Is there a complete gap above band 1 of an oblique lattice with plane group p1?

An atom in the infinite continuum has H = −∇² + V with

V = −0.3 cos x + 0.4 sin y − 0.5 cos(x − y).

The coordinates are the phases bᵢ·r of the cell's reciprocal basis, so ∇² = ∂x² + 0.5∂x∂y + 1.25∂y², with energies in units of ħ²b₁²/2m. Reciprocal vectors G = (h, j) have integer entries, and |G|² = h² + 0.5hj + 1.25j². Bound Δ = min E₂(k) − max E₁(k), over the whole Brillouin zone of the primitive cell. Γ is the point k = 0.

Bounds are rounded outwards (lower ones down, upper ones up), and squared distances are rounded up. Percentages and bounds on Δ come from the printed numbers, unless marked “before rounding” or “by slope”.

Term by term V ≥ −(0.3×1 + 0.4×1 + 0.5×1) = −1.2, and subdividing the cell proves V ≥ v = −1.05. Treated as separate oscillators (uncertified), the wells give Δ ≈ 0.87.

well at (in units of π) | per primitive cell | V | curvatures κ | quanta √(2κ) | lowest level
(1.78, 1.66) | 1 | −1.05 | 0.379, 1.10 | 0.871, 1.48 | 0.13

Symmetry and time reversal leave 1/2 of the zone, a polygon with corners (5/38, −10/19), (−5/38, 10/19), (23/38, −8/19), (15/38, 8/19) and (15/38, −11/19), where |k|² ≤ 35/76. Plane waves up to a cutoff give upper bounds. On the rest H(k) ≥ d(G) = (|G| − |k|max)² − 1.05. If every d exceeds 0.9, subtracting Σ V|G⟩⟨G|V/(d − 0.9) over them (Schur) gives a lower matrix, whose levels below 0.9 are lower bounds at every k. Where a coarse search puts the edges, the two matrices give:

G² up to | waves | least d | E₁ at (1/2, −1/2) | E₂ at (1/2, 0)
4 | 11 | (√4.25 − 0.679)² − 1.05 ≈ 0.86 | ≤ 0.034, no lower bound | ≤ 0.283, no lower bound
7 | 23 | (√8.75 − 0.679)² − 1.05 ≈ 4.1 | [0.00163, 0.00202] | [0.26995, 0.27022]
17 | 51 | (√18.25 − 0.679)² − 1.05 ≈ 11.9 | [0.001760, 0.001762] | [0.270070, 0.270071]

With 51 waves, the symmetry points and corners show that Δ ≤ 0.271 − 0.001 = 0.27:

k | levels for V = 0 | E₁ | E₂
Γ | 0, 1 (×2) | [−0.179, −0.178] | [0.788, 0.789]
(1/2, 0) | 1/4 (×2) | [−0.068, −0.067] | [0.270, 0.271]
(0, 1/2) | 5/16 (×2) | [−0.046, −0.045] | [0.367, 0.368]
(1/2, −1/2) | 7/16 (×2) | [0.001, 0.002] | [0.477, 0.478]
(5/38, −10/19) | 0.33 (×2) | [−0.038, −0.037] | [0.376, 0.377]
(23/38, −8/19) | 0.46 (×3) | [−0.001, 0.000] | [0.412, 0.413]

In between, use that H(k) − |k|² is affine in k. Cut the domain into six cells and freeze the lowest state of each centre. Its energy is at least E₁ and convex in k, so the corners prove E₁ ≤ 0.186:

corners | top Ritz value there
(0, 0), (−5/38, 10/19), (15/38, 8/19) | −0.087, 0.040, 0.144
(5/38, −10/19), (0, 0), (5/19, −1/19) | 0.089, −0.160, −0.115
(5/38, −10/19), (23/38, −8/19), (5/19, −1/19) | 0.059, 0.110, −0.071
(5/38, −10/19), (23/38, −8/19), (15/38, −11/19) | 0.033, 0.082, 0.012
(5/19, −1/19), (0, 0), (15/38, 8/19) | −0.119, −0.145, 0.186
(5/19, −1/19), (23/38, −8/19), (15/38, 8/19) | −0.091, 0.151, 0.171

For E₂, cut the domain afresh, and in each cell add to the lower matrix a large multiple of the projector on the centre's lowest state. That has rank one, so the least eigenvalue μ is still at most E₂. For any point c, μ − |k − c|² is concave in k, so its least value at the corners bounds the whole cell. With rounded entries this gives E₂ ≥ 0.128:

corners | μ there | c | squared distance to c | least difference
(0, 0), (−5/38, 10/19), (15/38, 8/19) | 0.748, 0.338, 0.292 | (0.18, 0.46) | 0.339, 0.093, 0.044 | 0.245
(5/38, −10/19), (0, 0), (5/19, −1/19) | 0.280, 0.788, 0.448 | (0.16, −0.41) | 0.020, 0.203, 0.189 | 0.259
(5/38, −10/19), (23/38, −8/19), (5/19, −1/19) | 0.300, 0.347, 0.455 | (0.31, −0.46) | 0.044, 0.095, 0.201 | 0.252
(5/38, −10/19), (23/38, −8/19), (15/38, −11/19) | 0.348, 0.371, 0.409 | (0.35, −0.48) | 0.056, 0.078, 0.013 | 0.292
(5/19, −1/19), (0, 0), (15/38, 8/19) | 0.455, 0.761, 0.267 | (0.37, 0.32) | 0.205, 0.325, 0.015 | 0.250
(5/19, −1/19), (23/38, −8/19), (15/38, 8/19) | 0.416, 0.363, 0.320 | (0.49, 0.02) | 0.067, 0.232, 0.192 | 0.128

Conversely, E₁ ≥ 0.00176091 at (1/2, −1/2) and E₂ ≤ 0.27007068 at (1/2, 0), so Δ ≤ 0.26830977. The slack is the distance to that, as a share of its size. Now bisect the worst cell repeatedly, each half keeping its parent's bound if that is better. Here the corner values and distances aren't rounded. For comparison, the last column uses only that √(E + 1.05) has slope at most 1 in k, with at least as many cells.

cells | max E₁ ≤ | min E₂ ≥ | Δ ≥ | slack | time | Δ ≥, by slope
3 + 3 | 0.279 | −0.096 | −0.375 | 240% | 17 ms | −2.627
6 + 6 | 0.186 | 0.130 | −0.056 | 121% | 45 ms | −1.708
24 + 24 | 0.057 | 0.262 | 0.205 | 24% | 0.2 s | −0.487
100 + 100 | 0.0030 | 0.2700 | 0.2670 | 0.49% | 1.1 s | 0.007
400 + 100 | 0.00176146 | 0.27007042 | 0.26830896 | 0.00030% | 2.4 s | 0.186

So 0.26830896 ≤ Δ ≤ 0.26830977, and the gap is complete. Before rounding, the cutoff's uncertainty in the two levels behind the upper bound makes up 41% of this interval. Discarding the cells whose bounds rule them out puts the maximum within 0.011 of (1/2, −1/2) and the minimum within 0.0018 of (1/2, 0), up to symmetry, so the gap is indirect. The oscillator estimate is about 3.2 times the gap.

The same proof at other depths gives:

V scaled by | max E₁ | min E₂ | Δ
0.25 | [0.364, 0.365] | [0.277, 0.278] | [−0.088, −0.086]
0.5 | [0.255, 0.256] | [0.288, 0.289] | [0.032, 0.034]
0.75 | [0.133, 0.134] | [0.284, 0.285] | [0.150, 0.152]
1 | [0.00176091, 0.00176146] | [0.27007042, 0.27007068] | [0.26830896, 0.26830977]

The gap opens between 0.25 and 0.5 times this depth.